A wire network of seven cells at flux 3/8 per square

· · 1 · · ·
· · 2 · · ·
3 4 2 · · ·
3 5 6 6 6 7
5 5 5 · · ·

Equal digits mark the unit squares of one cell, and thin wires follow the cells' outlines. With f = 3/8 flux quanta per square, bound the lowest eigenvalue λ of (−i d/ds − a)², where a is the vector potential along a wire and junctions are Kirchhoff. In a superconductor, λ sets the Little–Parks shift of Tc.

Bounds are rounded outwards (lower ones down, upper ones up). Percentages come from the printed bounds.

From the picture's lower left corner, the junctions are at A(2, 4), B(3, 4), C(1, 3), D(2, 3), E(1, 2), F(2, 2), G(3, 2), H(5, 2), I(0, 1), J(3, 1), K(5, 1). A ring of length P whose flux is δ from an integer costs at least (2πδ/P)². Share out each wire's kinetic energy among rings:

cells enclosed | wires | P | flux | level | share | share×level ≥
1 | AB AB′ | 4 | 3/8 | 9π²/256 | 1/6 | 0.0578
2 | AB AD BG DF FG | 6 | 3/4 | π²/144 | 1/3 | 0.0228
3 | CE CI EI | 6 | 3/4 | π²/144 | 1/2 | 0.0342
4 | CD CE DF EF | 4 | 3/8 | 9π²/256 | 1/6 | 0.0578
5 | EF EI FJ IJ | 10 | 3/2 | π²/100 | 1/3 | 0.0328
7 | HK HK′ | 4 | 3/8 | 9π²/256 | 1/6 | 0.0578
5, 6 | EF EI FG GH HK IJ JK | 14 | 21/8 | 9π²/3136 | 1/6 | 0.0047
6, 7 | FG FJ GH HK′ JK | 10 | 3/2 | π²/100 | 1/3 | 0.0328
1, 2, 4 | AB′ AD BG CD CE EF FG | 10 | 3/2 | π²/100 | 1/6 | 0.0164
3, 4, 5 | CD CI DF FJ IJ | 12 | 21/8 | π²/256 | 1/6 | 0.0064
2, 4, 6, 7 | AB AD BG CD CE EF FJ GH HK′ JK | 16 | 21/8 | 9π²/4096 | 1/6 | 0.0036
2, 3, 4, 5, 6 | AB AD BG CD CI GH HK IJ JK | 18 | 9/2 | π²/324 | 1/3 | 0.0101

No wire's shares may exceed 1 in all, and each wire collects share×level from every ring through it. The phase θ is for later.

wire | cells beside it | ℓ | θ = 2πf∫x dy | share used | cost per probability
AB | 1, 2 | 1 | 0 | 1 | 0.0578 + 0.0228 + 0.0036 + 0.0101 = 0.0943
AB′ | 1 | 3 | −3π/4 | 1/3 | 0.0578 + 0.0164 = 0.0742
AD | 2 | 1 | −3π/2 | 1 | 0.0228 + 0.0164 + 0.0036 + 0.0101 = 0.0529
BG | 2 | 2 | −9π/2 | 1 | 0.0228 + 0.0164 + 0.0036 + 0.0101 = 0.0529
CD | 4 | 1 | 0 | 1 | 0.0578 + 0.0164 + 0.0064 + 0.0036 + 0.0101 = 0.0943
CE | 3, 4 | 1 | −3π/4 | 1 | 0.0342 + 0.0578 + 0.0164 + 0.0036 = 0.1120
CI | 3 | 3 | 0 | 1 | 0.0342 + 0.0064 + 0.0101 = 0.0507
DF | 2, 4 | 1 | −3π/2 | 2/3 | 0.0228 + 0.0578 + 0.0064 = 0.0870
EF | 4, 5 | 1 | 0 | 1 | 0.0578 + 0.0328 + 0.0047 + 0.0164 + 0.0036 = 0.1153
EI | 3, 5 | 2 | −3π/4 | 1 | 0.0342 + 0.0328 + 0.0047 = 0.0717
FG | 2, 6 | 1 | 0 | 1 | 0.0228 + 0.0047 + 0.0328 + 0.0164 = 0.0767
FJ | 5, 6 | 2 | −3π/2 | 1 | 0.0328 + 0.0328 + 0.0064 + 0.0036 = 0.0756
GH | 6 | 2 | 0 | 1 | 0.0047 + 0.0328 + 0.0036 + 0.0101 = 0.0512
HK | 6, 7 | 1 | −15π/4 | 2/3 | 0.0578 + 0.0047 + 0.0101 = 0.0726
HK′ | 7 | 3 | −9π/2 | 2/3 | 0.0578 + 0.0328 + 0.0036 = 0.0942
IJ | 5 | 5 | 9π/4 | 1 | 0.0328 + 0.0047 + 0.0064 + 0.0101 = 0.0540
JK | 6 | 2 | 0 | 1 | 0.0047 + 0.0328 + 0.0036 + 0.0101 = 0.0512

The cheapest wire bounds the whole, so λ ≥ 0.0507, set by CI. From above, London's trial state has constant modulus. If its phase winds (0, 1, 1, 0, 2, 1, 0) times around the cells, its loop currents 2πj obey Kirchhoff's equations, with lengths as resistances and winding − flux as the source:

4j₁ − j₂ = −3/8
−j₁ + 6j₂ − j₄ − j₆ = 1 − 3/4
6j₃ − j₄ − 2j₅ = 1 − 3/4
−j₂ − j₃ + 4j₄ − j₅ = −3/8
−2j₃ − j₄ + 10j₅ − 2j₆ = 2 − 3/2
−j₂ − 2j₅ + 8j₆ − j₇ = 1 − 9/8
−j₆ + 4j₇ = −3/8

Thus j ≈ (−0.0904, 0.0133, 0.0474, −0.0660, 0.0502, −0.0136, −0.0971), and Σj×(right side) ≈ 0.1370. Times 4π², over the total length 32, this gives λ ≤ 0.1691. The windings (0, 1, 1, 0, 1, 1, 0) give the next-lowest value, 0.1943.

Solving on each wire gives an exact count. The levels below k² number Σ⌊kℓ/π⌋ plus the negative pivots of the Hermitian matrix with diagonal Σ cot kℓ and off-diagonals −Σexp(iθ)/sin kℓ.

Here every kℓ is below π, so only the pivots count.

k | pivots, A to K | count
0.3479 | 6.10, 3.69, 6.10, 5.13, 4.91, 6.59, 3.02, 3.73, 0.428, 0.809, 0.0028 | 0
0.348 | 6.09, 3.69, 6.09, 5.13, 4.91, 6.59, 3.01, 3.73, 0.427, 0.805, −0.014 | 1

The count gives 0.121034 ≤ λ ≤ 0.121104. The rings reach 42% of that upper bound, and London's exceeds it by 40%.

The three methods at this and other fields:

flux f | rings' bound, best shares | λ | London's bound | windings
1/12 | 0.0303 | 0.0620 to 0.0621 | 0.0737 | (0, 0, 0, 0, 1, 0, 0)
1/6 | 0.0414 | 0.0959 to 0.0960 | 0.129 | (0, 0, 0, 0, 1, 1, 0)
1/4 | 0.0452 | 0.0969 to 0.0970 | 0.151 | (0, 1, 1, 0, 1, 1, 0)
1/3 | 0.0305 | 0.105 to 0.106 | 0.140 | (0, 1, 1, 0, 1, 1, 0)
3/8 | 0.0539 | 0.121034 to 0.121104 | 0.170 | (0, 1, 1, 0, 2, 1, 0)
5/12 | 0.0358 | 0.101 to 0.102 | 0.187 | (0, 1, 1, 0, 2, 1, 0)
1/2 | 0.0603 | 0.0935 to 0.0936 | 0.259 | (0, 1, 1, 1, 2, 1, 1)